Critical couplings of the well (e^(−r) − e^(−4r))/r, from Birman–Schwinger traces

In the continuum in three dimensions, H = −∇² − g v(r) (ħ = 1, mass ½), with v(r) = (e^(−r) − e^(−4r))/r. Bound states with ℓ = 0 appear at couplings g₁ < g₂ < …. Bound the first two from the sums Tₙ = Σⱼ gⱼ⁻ⁿ, then repeat for ℓ = 1 and for ℓ = 2.

Bounds are rounded outwards (lower ones down, upper ones up). Percentages come from the printed numbers.

At zero energy the radial function is f, with f″ + 2f′/r = −g v f and f(0) = 1. It decays when the Jost function D(g) = f(∞) vanishes. Expanding f = Σ(−g)ⁿfₙ gives f₀ = 1 and fₙ₊₁(r) = ∫₀^r s v(s) [1 − s/r] fₙ(s) ds, and these nested integrals were enclosed with piecewise Taylor polynomials in 0.3 s. With D = Σ(−g)ⁿdₙ:

d₁ = ∫ r v dr = 3/4 = 0.75
d₂ ≈ 0.1497645, d₃ ≈ 0.01353479, d₄ ≈ 0.0006935224, d₅ ≈ 0.00002283980, d₆ ≈ 5.236918×10⁻⁷

Decimals are shown rounded, and later steps use unrounded values. D is the determinant Π(1 − g/gⱼ) of a positive kernel, so T₁ = d₁, T₂ = d₁T₁ − 2d₂, and so on by Newton's identities:

T₂ ≈ 0.56250000 − 0.29952908 ≈ 0.26297092
T₃ ≈ 0.19722819 − 0.11232341 + 0.040604376 ≈ 0.12550916
T₄ ≈ 0.094131868 − 0.039383719 + 0.010151094 − 0.0027740897 ≈ 0.062125153
T₅ ≈ 0.030950357, T₆ ≈ 0.015438975

Positivity means Tₙ^(−1/n) < g₁ < Tₙ₋₁/Tₙ. By Bonferroni's inequalities, the first zero of D cut off at order n is a lower bound for odd n and an upper one for even n. A validated node count gives 2.00402558 < g₁ < 2.00402559, and brackets give each printed bound's relative error, from the middle of that interval.

n | Tₙ^(−1/n) | Tₙ₋₁/Tₙ | zero at order n
1 | 1.33 (34%) | none | 1.33 (34%)
2 | 1.950 (2.7%) | 2.86 (43%) | none
3 | 1.9972 (0.34%) | 2.096 (4.6%) | 1.970 (1.7%)
4 | 2.0030 (0.051%) | 2.021 (0.85%) | 2.0065 (0.12%)
5 | 2.00385 (0.0088%) | 2.0073 (0.16%) | 2.00391 (0.0058%)
6 | 2.003996 (0.0015%) | 2.00469 (0.033%) | 2.0040295 (0.00020%)

Four traces also define a 2×2 Ritz problem, (T₁ − gT₂)(T₃ − gT₄) = (T₂ − gT₃)², or g² − 23.24587g + 42.72986 = 0. Its roots G₁ ≈ 2.0124 and G₂ ≈ 21.233 give g₁ ≤ 2.0124, 2.0 times closer than T₃/T₄, and g₂ ≤ 21.3. Taking G₂⁻⁴ ≈ 4.92×10⁻⁶ out of T₄ raises that trace's bound from 2.003010 to g₁ ≥ 2.003049, which removes 3.8% of its error. Taking G₁⁻² ≈ 0.24693 out of T₂ gives g₂ ≥ 7.89, which is 17% below the node count's g₂ ≈ 9.5183.

For ℓ = 1, the kernel is [1 − (s/r)³]/3:
d₁ = ∫ r v dr/3 = 1/4 = 0.25
d₂ ≈ 0.02482994, d₃ ≈ 0.001354701, d₄ ≈ 0.00004695694
T₂ ≈ 0.06250000 − 0.04965987 ≈ 0.01284013
T₃ ≈ 0.003210032 − 0.006207484 + 0.004064104 ≈ 0.001066652
T₄ ≈ 0.000266662887 − 0.000318819550 + 0.000338675307 − 0.000187827742 ≈ 0.00009869090
Then g² − 84.79014g + 786.3076 = 0, so 10.03 ≤ g₁ ≤ 10.60 and, from T₃, 16.4 ≤ g₂ ≤ 74.2.

For ℓ = 2, the kernel is [1 − (s/r)⁵]/5:
d₁ = ∫ r v dr/5 = 3/20 = 0.15
d₂ ≈ 0.009804950, d₃ ≈ 0.0003770427, d₄ ≈ 9.701741×10⁻⁶
T₂ ≈ 0.02250000 − 0.01960990 ≈ 0.002890100
T₃ ≈ 0.00043351507 − 0.00147074246 + 0.00113112824 ≈ 0.00009390085
T₄ ≈ 0.000014085127 − 0.000028337290 + 0.000056556412 − 0.000038806964 ≈ 3.497285×10⁻⁶
Then g² − 196.2660g + 4443.288 = 0, so 23.12 ≤ g₁ ≤ 26.2 and, from T₃, 29.8 ≤ g₂ ≤ 171.

In these two cases node counts give g₁ ≈ 10.148 and 23.910, and g₂ ≈ 22.427 and 40.956, so g₂/g₁ goes from 4.75 to 2.21 and 1.71. Bargmann's 1/T₁ now falls short of g₁ by 61% and 72%, and T₂^(−1/2) by 13% and 22%. Since 21.3 < 23.12, the second ℓ = 0 level binds before the first ℓ = 2 level.